Six protons in the 0j15/2 shell with a 1/r repulsion: bounds on the ground state

Six protons occupy one j = 15/2 orbit, a finite basis of 16 states. In MeV,
H = 2 n₀ + 1.77 n₂ + 1.61 n₄ + 1.5 n₆ + 1.43 n₈ + 1.39 n₁₀ + 1.39 n₁₂ + 1.46 n₁₄,
where n_J counts the pairs of angular momentum J = 0, 2, …, 14. The pair energies are the matrix elements of 1/r between oscillator orbitals, scaled and rounded. Bound E, the lowest of the 338 levels with any total spin I.

Bounds are rounded outwards (lower ones down, upper ones up), and the certificate's collected terms down. Gaps and percentages come from the printed numbers.

⟨H⟩ depends only on the mean n_J ≥ 0, so minimizing it under any conditions that every state obeys bounds E from below. There are 6·5/2 = 15 pairs, so E ≥ 15·1.39 = 20.85. That minimum has n₁₀ = 15.

The square of the rank-k multipole operator (k = 1, …, 15) can't be negative. Recoupled into pairs, it is G_k = 6 + 2 Σ R_k(J) n_J ≥ 0, with R_k(J) = −16{15/2 15/2 J; 15/2 15/2 k} (a 6j symbol). With v particles unpaired (the seniority), the quasi-spin Casimir gives n₀ = (6 − v)(12 − v)/32. The levels divide into 1 with v = 0, 7 with v = 2, 78 with v = 4 and 252 with v = 6, so n₀ ≤ 9/4.

Of these 16 inequalities the minimum violates four. Each step imposes the violated one that raises the bound most. Bounds come from the unrounded minima.
1. G₂ = 6 + (3570 n₀ + 3074 n₂ + 2010 n₄ + 602 n₆ − 798 n₈ − 1710 n₁₀ − 1526 n₁₂ + 490 n₁₄)/1785 is −8.37 there. Imposing G₂ ≥ 0 gives E ≥ 21.272, at n₁₂ = 215/24 and n₁₄ = 145/24. In its place, G₆ (which was −2.6) would give no gain, G₁₀ (which was −3.9) would give no gain and G₁₁ (which was −3.4) would give no gain.
2. G₃ = 6 − (881790 n₀ + 642694 n₂ + 194470 n₄ − 236642 n₆ − 400722 n₈ − 164970 n₁₀ + 294294 n₁₂ + 248430 n₁₄)/440895 is −3.38 there. Imposing G₃ ≥ 0 gives E ≥ 21.293, at n₁₀ ≈ 3.22, n₁₂ ≈ 5.45 and n₁₄ ≈ 6.34. In its place, G₈ (which was −1.6) would give 21.280 and G₇ (which was −0.099) would give 21.273.
Now all 16 hold. For a certificate, subtract the conditions with rounded multipliers, collect terms, and give all 15 pairs the lowest coefficient:
H ≥ H − 0.0614 G₂ − 0.00608 G₃
≥ −0.40488 + 1.88936 n₀ + 1.67312 n₂ + 1.54354 n₄ + 1.47602 n₆ + 1.45192 n₈ + 1.44654 n₁₀ + 1.44654 n₁₂ + 1.44657 n₁₄
≥ −0.40488 + 15·1.44654 ≥ 21.293.
Leaving out one group at a time, the linear program falls to 20.850 without the even-rank G_k and to 21.280 without the odd-rank G_k, and can spare seniority.

Trial states in this sector bound E from above. The one of seniority 0, with n_J ≈ 2.25, 0.54, 0.96, 1.39, 1.82, 2.25, 2.68, 3.11, gives E ≤ 23.082. The best vector in 338 determinants (20 ms), with n_J ≈ 0, 0, 0, 0.39, 1.16, 2.38, 4.18, 6.89, gives E ≤ 21.422. The best vector's excess of 0.129 MeV over 21.293 comes from the certificate's terms (multiplier times value in the unrounded state), led by 0.0614·1.65 for G₂ (79%), 0.02948·0.390 for n₆ (9%), 0.00608·1.49 for G₃ (7%) and 0.00538·1.16 for n₈ (5%).

For O of the form a†a†a† (T1) or a†a†a (T2), the three-body terms of O†O + OO† ≥ 0 cancel, which leaves 40 matrix conditions on the n_J, of size ≤ 8. Step 2 violates twelve, above all T2 at rank 9/2. That one implies 10 n₀ − 48 n₂ + 5 n₄ + 37 n₆ + 139 n₈ + 7 n₁₀ − 16 n₁₂ − 12 n₁₄ ≥ 0, where step 2 has −141, and this cut alone gives 21.299. With all 40, a minimum (uncertified) has n_J ≈ 0, 0.00, 0.00, 0.23, 1.23, 2.82, 4.51, 6.19.
conditions | E ≥ | gap | time
sum rules | 20.850 | 113% | <1 ms
linear program | 21.293 | 25% | 1 ms
+ T1 | 21.301 | 24% | 30 ms
+ T2 | 21.358 | 13% | 80 ms
Gaps to the upper bound are shares of the 0.507 MeV of binding below 21.929, the mean energy of all states. So 21.358 ≤ E ≤ 21.422 MeV, with the lower bound from the T2 row, whose own certificate isn't printed.

For neighbouring particle numbers, the two lower bounds and the upper one are:
protons | levels | linear program | + T1, T2 | E ≤
4 | 86 | 8.41 | 8.44 | 8.49
5 | 190 | 14.12 | 14.17 | 14.23
6 | 338 | 21.29 | 21.35 | 21.43
7 | 468 | 29.90 | 30.02 | 30.05
8 | 526 | 40.00 | 40.22 | 40.23
The second difference E(5) + E(7) − 2E(6) is therefore between 1.33 and 1.58 MeV. So E(6) lies below the mean of its neighbours.